A sum of squares for spinless fermions on a pentagon

The c are fermion operators, and n = c†c. There are N particles. Enclose the lowest eigenvalue E₀ of
  H = −n₁n₂ + 2n₁n₅ + 2n₂n₃ + 2n₃n₄ + 2n₄n₅ − (3c†₁c₂ + c†₁c₅ + c†₂c₃ + 3c†₃c₄ + 3c†₄c₅ + h.c.); N = 2

Bounds are rounded outwards (lower ones down, upper ones up). Unless stated otherwise, percentages come from the rounded numbers as printed.

The aim is to write the energy as a constant plus squares A†A, whose means cannot be negative. H is unchanged by complex conjugation and the site permutation (1 2)(3 5). Average the ground state over the group that these generate, and write ≃ between operators that then have equal means. Then H ≃ −6c†₁c₂ − 4c†₁c₅ − 12c†₃c₄ − n₁n₂ + 4n₁n₅ + 4n₃n₄. Take
  A₁ = c₁ − 2c₂ + 6c₃ − 4c₄ + c₅
    A₁†A₁ = n₁ + 4n₂ + 36n₃ + 16n₄ + n₅ − (2c†₁c₂ − 6c†₁c₃ + 4c†₁c₄ − c†₁c₅ + 12c†₂c₃ − 8c†₂c₄ + 2c†₂c₅ + 24c†₃c₄ − 6c†₃c₅ + 4c†₄c₅ + h.c.) ≃ 5n₁ + 37n₃ + 16n₄ − 4c†₁c₂ + 8c†₁c₃ + 8c†₁c₄ − 22c†₁c₅ − 56c†₃c₄ + 12c†₃c₅
  A₂ = c†₁ + c†₂ + 3c†₃ + 4c†₄ + 4c†₅
    A₂†A₂ = 43 − n₁ − n₂ − 9n₃ − 16n₄ − 16n₅ − (c†₁c₂ + 3c†₁c₃ + 4c†₁c₄ + 4c†₁c₅ + 3c†₂c₃ + 4c†₂c₄ + 4c†₂c₅ + 12c†₃c₄ + 12c†₃c₅ + 16c†₄c₅ + h.c.) ≃ 43 − 2n₁ − 25n₃ − 16n₄ − 2c†₁c₂ − 14c†₁c₃ − 16c†₁c₄ − 14c†₁c₅ − 56c†₃c₄ − 24c†₃c₅
  A₃ = 4n₁ − n₃ − 4c†₁c₂ + 3n₁n₅
    A₃†A₃ = 16n₁ + 16n₂ + n₃ − 16n₁n₂ − 8n₁n₃ + 33n₁n₅ − 6n₁n₃n₅ − (16c†₁c₂ − 4n₃c†₁c₂ + 12n₅c†₁c₂ + h.c.) ≃ 32n₁ + n₃ − 32c†₁c₂ − 16n₁n₂ − 8n₁n₃ + 33n₁n₅ − 16n₃c†₁c₂ − 6n₁n₃n₅
  A₄ = c†₁c†₅ + c†₂c†₅ (a Q condition, as squares of pairs c†c† are called)
    A₄†A₄ = 2 − n₁ − n₂ − 2n₅ + n₁n₅ + n₂n₅ − (c†₁c₂ − n₅c†₁c₂ + h.c.) ≃ 2 − 2n₁ − 2n₃ − 2c†₁c₂ + n₁n₃ + n₁n₅ + 2n₃c†₁c₂
  (Σn − 2) ≃ −2 + 2n₁ + 2n₃ + n₄, whose mean is 0
Let W = 10A₁†A₁ + 5A₂†A₂ + 7A₃†A₃ + 56A₄†A₄ − 76(Σn − 2), and compare it with the energy term by term:
operator | coefficient in W | in 72H
c†₁c₂ | 10·(−4) + 5·(−2) + 7·(−32) + 56·(−2) = −386 | −432
c†₁c₅ | 10·(−22) + 5·(−14) = −290 | −288
c†₃c₄ | 10·(−56) + 5·(−56) = −840 | −864
n₁n₂ | 7·(−16) = −112 | −72
n₁n₅ | 7·33 + 56 = 287 | 288
n₃n₄ | 0 | 288
n₁ | 10·5 + 5·(−2) + 7·32 + 56·(−2) − 76·2 = 0 | 0
c†₁c₃ | 10·8 + 5·(−14) = 10 | 0
c†₁c₄ | 10·8 + 5·(−16) = 0 | 0
n₃ | 10·37 + 5·(−25) + 7 + 56·(−2) − 76·2 = −12 | 0
c†₃c₅ | 10·12 + 5·(−24) = 0 | 0
n₄ | 10·16 + 5·(−16) − 76 = 4 | 0
n₁n₃ | 7·(−8) + 56 = 0 | 0
n₃c†₁c₂ | 7·(−16) + 56·2 = 0 | 0
n₁n₃n₅ | 7·(−6) = −42 | 0
1 | 5·43 + 56·2 − 76·(−2) = 479 | 0
So 72H ≃ W − 479 + 12n₃ − 4n₄ − 46c†₁c₂ − 10c†₁c₃ + 2c†₁c₅ − 24c†₃c₄ + 40n₁n₂ + n₁n₅ + 288n₃n₄ + 42n₁n₃n₅. As ⟨W⟩ ≥ 0 and products of n's have means in [0, 1] and the other terms in [−½, ½], E₀ ≥ (−479 − 4 − 23 − 5 − 1 − 12)/72 = −131/18 ≥ −7.2778.

For an upper bound, take the state (unnormalized; a ket lists its sites' occupations, and its own creation operators stand in the order of those sites):
  5|10100⟩ + 7|10010⟩ + 4|10001⟩ + 4|01100⟩ + 7|01010⟩ + 5|01001⟩ + |00110⟩ − |00011⟩ on sites 1, 2, 3, 4 and 5, with ⟨c†₁c₂⟩ = 89/182, ⟨c†₁c₅⟩ = ⟨c†₂c₃⟩ = 1/26, ⟨c†₃c₄⟩ = ⟨c†₄c₅⟩ = 9/26, ⟨n₁n₂⟩ = 0, ⟨n₁n₅⟩ = ⟨n₂n₃⟩ = 8/91, ⟨n₃n₄⟩ = ⟨n₄n₅⟩ = 1/182
This gives −6·(89/182) − 4·(1/26) − 12·(9/26) = −659/91 from the hopping and 4·(8/91) + 4·(1/182) = 34/91 from the interaction. So ⟨H⟩ = −625/91 ≤ −6.8681.

Hence −7.2778 ≤ E₀ ≤ −6.8681, a gap of 5.7% of the energy that the trial state gains by hopping (7.242). Numerically (uncertified) E₀ ≈ −6.8755, so the lower bound has 98% of the slack. Of the unrounded lower bound's slack in the ground state, in shares rounded to add up, the squares in turn hold 6%, 26%, 13%, 2%, and the leftover terms 53%.